Boundary terms in a cluster bound for the t–J model on the triangular tube at n = 2/3

Spin-½ electrons move on an infinite one-dimensional lattice with sites A, B and C in each cell, and the operators c are projected so that no site is doubly occupied. Each cell's bonds, with the far end's cell offset in brackets, are of two types:
  α (legs): A–A(1), B–B(1), C–C(1), with t = 1, J = 0.4
  β (rungs): A–B, A–C, B–C, with t = 0.5, J = 0.1
Each site has four bonds.

  H = Σ_bonds [−t T_ij + J(S_i·S_j − (1/4) n_i n_j)],

with T_ij = Σ_σ (c†_iσ c_jσ + h.c.), n_i = n_i↑ + n_i↓ and S_i the spin at i. There are n = 2/3 electrons per site, or 2 per cell, and e is the ground-state energy per site.

Take the cluster A0 B0 C0 A1 B1 C1 A2 B2, with sites numbered 1 to 8 in that order. Sites are named by position, so B1 is site B of cell 1. Which equalities between the means of equivalent operators raise its lower bound on e most, starting from equal weights?

Bounds are rounded outwards (lower ones down, upper ones up). Gaps and percentages come from the printed numbers.

Averaging a ground state over the lattice's symmetries keeps its energy and gives equivalent terms equal means. All sites are equivalent. So if a cluster operator h has the same total coefficient, for each type of term, as one cell of H − μ Σ n_i, then 3e − 2μ = ⟨h⟩, which is at least the lowest level λ of h over all sectors of particle number and Sᶻ. Each bound has its own best μ, and a cluster's means refer to a mixture of the lowest states of h with the right density. The cluster has the bonds α 14 25 36 47 58, β 12 13 23 45 46 56 78. Equal weights give
  h = −0.6(T_14 + T_25 + T_36 + T_47 + T_58) − (3/14)(T_12 + T_13 + T_23 + T_45 + T_46 + T_56 + T_78) + 0.24(S_1·S_4 + S_2·S_5 + S_3·S_6 + S_4·S_7 + S_5·S_8) − 0.06(n_1 n_4 + n_2 n_5 + n_3 n_6 + n_4 n_7 + n_5 n_8) + (3/70)(S_1·S_2 + S_1·S_3 + S_2·S_3 + S_4·S_5 + S_4·S_6 + S_5·S_6 + S_7·S_8) − (3/280)(n_1 n_2 + n_1 n_3 + n_2 n_3 + n_4 n_5 + n_4 n_6 + n_5 n_6 + n_7 n_8) − μ[0.375(n_1 + n_2 + n_3 + n_4 + n_5 + n_6 + n_7 + n_8)],
and e ≥ −0.8559 at μ ≈ 0.90. The largest sector has 560 states. Some of the means that should agree are (uncertified)
  S_1·S_4 −0.213, S_3·S_6 −0.228, S_4·S_7 −0.187;
  T_12 0.040, T_13 0.212, T_45 0.071, T_46 0.165, T_78 0.119;
  S_1·S_2 −0.074, S_1·S_3 −0.037, S_4·S_5 −0.012, S_4·S_6 −0.0004, S_7·S_8 −0.058;
  n_1 n_2 0.514, n_1 n_3 0.447, n_4 n_5 0.333, n_4 n_6 0.375, n_7 n_8 0.513;
  n_1 0.717, n_3 0.641, n_4 0.580, n_6 0.660, n_7 0.719.

Upper bounds come from trial states. Uncorrelated sites, filled at random, have energy −1/18. A Fermi sea with one fixed spin direction on each site (a net spin of 0.33 per site) gives e ≤ −0.6016. Matrix-product states of bond dimension 16, 40 and 100 give e ≤ −0.6541, −0.6861 and −0.7019. A gap is the distance from a lower bound to −0.7019, relative to the energy −1/18 + 0.7019 ≈ 0.6463 gained over the uncorrelated sites.

If operators F and G are equivalent in the lattice, a multiple of F − G may be added to h, and the best one forces ⟨F⟩ = ⟨G⟩. Below, operators are averaged over the permutations generated by (1 2)(4 5)(7 8). We write S_ij = ½ c†_i σ c_j + h.c. (σ being the Pauli matrices). For the five types of operator whose means disagree most, among simple ones on up to three orbitals, imposing just the most violated relation gives
  n_3 T_16 − n_4 T_67, with mean 0.189: e ≥ −0.8514;
  T_16 − T_67, with mean 0.185: e ≥ −0.8527;
  n_1 n_2 − n_4 n_5, with mean 0.181: e ≥ −0.8507;
  T_13 − T_12, with mean 0.172: e ≥ −0.8530;
  n_7 T_16 − n_1 T_67, with mean 0.166: e ≥ −0.8528.
Each step below makes such trials and keeps the best, reoptimizing all coefficients. An arrow is a translation, and ~ another symmetry.
step | F | G | their sites | ⟨F⟩, ⟨G⟩ before | both after | lower bound | its rise as a share of the starting gap
1 | n_1 n_2 | n_4 n_5 | A0 B0 → A1 B1 | 0.514, 0.333 | 0.404 | −0.8507 | 3.4%
2 | n_4 T_16 | n_4 T_67 | A1 A0 C1 ~ A1 C1 A2 | 0.113, −0.115 | −0.018 | −0.8450 | 3.7%
3 | n_7 | n_4 | A2 → A1 | 0.753, 0.631 | 0.673 | −0.8398 | 3.4%
4 | n_6 T_13 | n_7 T_45 | C1 A0 C0 ~ A2 A1 B1 | 0.184, 0.031 | 0.086 | −0.8371 | 1.8%
5 | n_6 T_34 | n_4 T_15 | C1 C0 A1 ~ A1 A0 B1 | 0.047, −0.038 | 0.003 | −0.8356 | 1.0%
6 | S_4·S_6 | S_1·S_2 | A1 C1 ~ A0 B0 | −0.002, −0.085 | −0.038 | −0.8347 | 0.6%
7 | S_4·S_5 | S_7·S_8 | A1 B1 → A2 B2 | −0.003, −0.074 | −0.016 | −0.8335 | 0.8%
8 | n_3 T_46 | n_1 T_45 | C0 A1 C1 ~ A0 A1 B1 | 0.140, 0.079 | 0.119 | −0.8329 | 0.4%
9 | n_7 T_12 | n_7 T_13 | A2 A0 B0 ~ A2 A0 C0 | 0.151, 0.090 | 0.093 | −0.8325 | 0.3%
10 | S_7·S_46 | S_6·S_13 | A2 A1 C1 ~ C1 A0 C0 | −0.016, −0.057 | −0.031 | −0.8313 | 0.8%
11 | n_1 T_36 | n_6 T_14 | A0 C0 C1 ~ C1 A0 A1 | 0.513, 0.374 | 0.426 | −0.8304 | 0.6%
12 | S_4·S_25 | S_1·S_36 | A1 B0 B1 ~ A0 C0 C1 | −0.004, −0.052 | −0.010 | −0.8300 | 0.3%
13 | n_7 T_48 | n_3 T_16 | A2 A1 B2 ~ C0 A0 C1 | −0.003, −0.038 | −0.020 | −0.8295 | 0.3%
14 | S_7·S_34 | S_3·S_67 | A2 C0 A1 ~ C0 C1 A2 | 0.021, −0.002 | 0.015 | −0.8289 | 0.4%
15 | n_6 T_17 | n_4 T_28 | C1 A0 A2 ~ A1 B0 B2 | 0.359, 0.337 | 0.370 | −0.8284 | 0.3%

At step 3 the largest mismatch, 0.167 between n_7 n_8 and n_1 n_3, would have gained 0.0030, against 0.0052 for the one kept. Steps 2, 4, 5, 8, 9, 10, 11, 12, 13, 14 and 15 bring in operators that h did not contain. Rounded to three decimals, the final certificate, at μ = 0.816, adds to h
  0.098(n_1 n_2 − n_4 n_5) − 0.026(n_4 T_16 − n_4 T_67) + 0.272(n_7 − n_4) + 0.016(n_6 T_13 − n_7 T_45) + 0.146(n_6 T_34 − n_4 T_15) + 0.086(S_4·S_6 − S_1·S_2) + 0.093(S_4·S_5 − S_7·S_8) + 0.181(n_3 T_46 − n_1 T_45) + 0.062(n_7 T_12 − n_7 T_13) + 0.478(S_7·S_46 − S_6·S_13) + 0.096(n_1 T_36 − n_6 T_14) + 0.071(S_4·S_25 − S_1·S_36) + 0.103(n_7 T_48 − n_3 T_16) + 0.176(S_7·S_34 − S_3·S_67) + 0.133(n_6 T_17 − n_4 T_28).
With 0, 1, 2, … electrons the lowest levels are about 0.00, −1.53, −2.87, −3.59, −3.96, −4.117, −4.117, −3.98, −3.51. The proved minimum gives e ≥ [−4.1172 + 0.816 × 2]/3 = −0.8284.

Optimizing the weights of H's terms imposes 22 relations and gives −0.8331. Whole families add to that:
family | more relations | lower bound | share of that gap closed
+ S_k·S_ij | 67 | −0.8245 | 6.6%
+ n_k T_ij | 67 | −0.8257 | 5.6%
+ n_k S_i·S_j | 67 | −0.8306 | 1.9%
+ T_ij | 5 | −0.8312 | 1.4%
+ n_k n_i n_j | 22 | −0.8321 | 0.8%
+ S_i·S_j | 5 | −0.8323 | 0.6%
+ n_i n_j | 5 | −0.8326 | 0.4%
+ the families on up to two orbitals together | 15 | −0.8302 | 2.2%
The single families' largest mismatches at the optimized weights are S_7·S_46 0.013 against S_6·S_13 −0.062; n_4 T_16 0.042 against n_4 T_67 −0.070; n_6 S_1·S_5 0.007 against n_4 S_2·S_6 −0.022; T_16 0.062 against T_67 −0.047; n_3 n_6 n_7 0.227 against n_1 n_4 n_8 0.220; S_1·S_5 0.009 against S_1·S_6 −0.033; n_3 n_7 0.442 against n_1 n_8 0.437.

Result: −0.8245 ≤ e ≤ −0.7019, a gap of 19%. The lower bound comes from adding the family S_k·S_ij, by a separate certificate that is not shown. The best mean-field energy found, −0.6016, is too high by 0.1003 to 0.2229.